4 to 20 fermions held together by a Coulomb-plus-linear potential

N identical fermions move in the three-dimensional continuum at zero total momentum, with H = Σpᵢ²/2m + Σv(rᵢⱼ) over all pairs and v(r) = r − 2/r. Units are ħ = m = 1. All have the same spin. Bound the bottom E of the spectrum for N = 4, 6, 8 and 20.

Bounds are rounded outwards (lower ones down, upper ones up), with each boson energy in the summary rounded up. Gaps come from the printed numbers.

Pairs. At zero total momentum H is the sum over pairs of ap² + v with a = 2/N (Hall–Post), so an even pair is above that operator's lowest even level, and an odd pair above its lowest odd one. Here every pair is odd.
Stars. H is also half the sum, over each choice of a central particle, of the others moving independently around it in ap² + v with a = 1/(N − 1) (Lévy-Leblond). They must fill its levels by Pauli's rule. Let Fₙ be the sum of the lowest n states; labels such as 1p count the levels within a partial wave. A spin state with n particles then contributes [(N − n)Fₙ + nFₙ₋₁]/2.
Upper bounds come from determinants of oscillator orbitals, the lowest being exp(−r²/2s), filled in the order x, y, z, xx, xy, xz, yy, …. With Q quanta, their internal kinetic energy is (Q + (3/2)(N − 1))/2s, and their potential energy is a sum of Talmi integrals Iₖ, the means of v in the densities r²ᵏ exp(−r²/2s). As v is concave in r², any tangent α + λr² lies above it, and that solvable problem bounds E from the same side (envelope theory).

N = 4. At a = 1/2 the even and odd levels are at least −1.315 and 1.167. So E ≥ 6 × 1.167 ≥ 7.002. At a = 1/3 the lowest states are at or above −2.523 (1s) and 0.521 (1p ×3), so E ≥ 2 F₃ = 2 × (−1.481) ≥ −2.962. The determinant has Q = 3 and ⟨H⟩ = 3.75/s + 6I₁. At s = 0.414, I₀, I₁, … ≈ −1.453, −0.2844, so ⟨H⟩ ≈ 9.058 − 1.706 and E ≤ 7.352. The tangent at r = 1.48 has α ≈ −1.287 and λ ≈ 0.6463, so E ≤ 6α + 7.5√(8λ) ≤ 9.332.

N = 6. At a = 1/3 the even and odd levels are at least −2.523 and 0.521. So E ≥ 15 × 0.521 ≥ 7.81. At a = 1/5 the lowest states are at or above −4.706 (1s), −0.385 (1p ×3) and −0.202 (2s), so E ≥ 3 F₅ = 3 × (−6.063) ≥ −18.19. The determinant has Q = 7 and ⟨H⟩ = 7.25/s + (29/2)I₁ − 5I₂ + (11/2)I₃. At s = 0.314, I₀, I₁, … ≈ −1.9536, −0.70625, −0.088091, 0.33327, so ⟨H⟩ ≈ 23.089 − 7.967 and E ≤ 15.13. The tangent at r = 1.41 has α ≈ −1.4227 and λ ≈ 0.71134, so E ≤ 15α + 14.5√(12λ) ≤ 21.03.

N = 8. At a = 1/4 the even and odd levels are at least −3.636 and 0.030. So E ≥ 28 × 0.030 ≥ 0.8. At a = 1/7 the lowest states are at or above −6.788 (1s), −1.097 (1p ×3), −0.961 (2s) and 0.397 (1d ×5), so E ≥ 4 F₇ = 4 × (−10.246) ≥ −41.0. The determinant has Q = 11 and ⟨H⟩ = 10.75/s + (105/4)I₁ − (25/2)I₂ + (57/4)I₃. At s = 0.243, I₀, I₁, … ≈ −2.4505, −1.1093, −0.46788, −0.041436, so ⟨H⟩ ≈ 44.24 − 23.86 and E ≤ 20.4. The tangent at r = 1.29 has α ≈ −1.681 and λ ≈ 0.8534, so E ≤ 28α + 21.5√(16λ) ≤ 32.4.

N = 20. At a = 1/10 the even and odd levels are at least −9.851 and −2.025. So E ≥ 190 × (−2.025) ≥ −385. At a = 1/19 the lowest states are at or above −18.922 (1s), −4.491 (1p ×3), −4.439 (2s), −1.591 (1d ×5), −1.492 (2p ×3), −1.441 (3s) and −0.363 (1f ×7), so E ≥ 10 F₁₉ = 10 × (−52.521) ≥ −526. The determinant has Q = 45 and ⟨H⟩ = 36.75/s + (5145/32)I₁ − (1455/8)I₂ + (4795/16)I₃ − (1575/8)I₄ + (3465/32)I₅. At s = 0.107, I₀, I₁, … ≈ −4.356, −2.556, −1.767, −1.276, −0.9218, −0.6452, so ⟨H⟩ ≈ 343.5 − 360.4 and E ≤ −16. The tangent at r = 0.998 has α ≈ −2.507 and λ ≈ 1.507, so E ≤ 190α + 73.5√(40λ) ≤ 95.

Summary. The first bound puts every pair in the even level. The gap is between the best lower bound and the upper one, relative to the trial state's kinetic energy.
N | no Pauli rule | parity | stars | upper bound | gap
4 | −7.890 | 7.002 | −2.962 | 7.352 | 3.9% (parity)
6 | −37.85 | 7.81 | −18.19 | 15.13 | 32% (parity)
8 | −101.9 | 0.8 | −41.0 | 20.4 | 44% (parity)
20 | −1872 | −385 | −526 | −16 | 107% (parity)
Subtracting the energy of a Gaussian state of as many bosons proves that antisymmetry costs at least 7.002 + 6.045 = 13.047 for N = 4, 7.81 + 31.00 = 38.81 for N = 6, 0.8 + 84.8 = 85.6 for N = 8 and −385 + 1584 = 1199 for N = 20.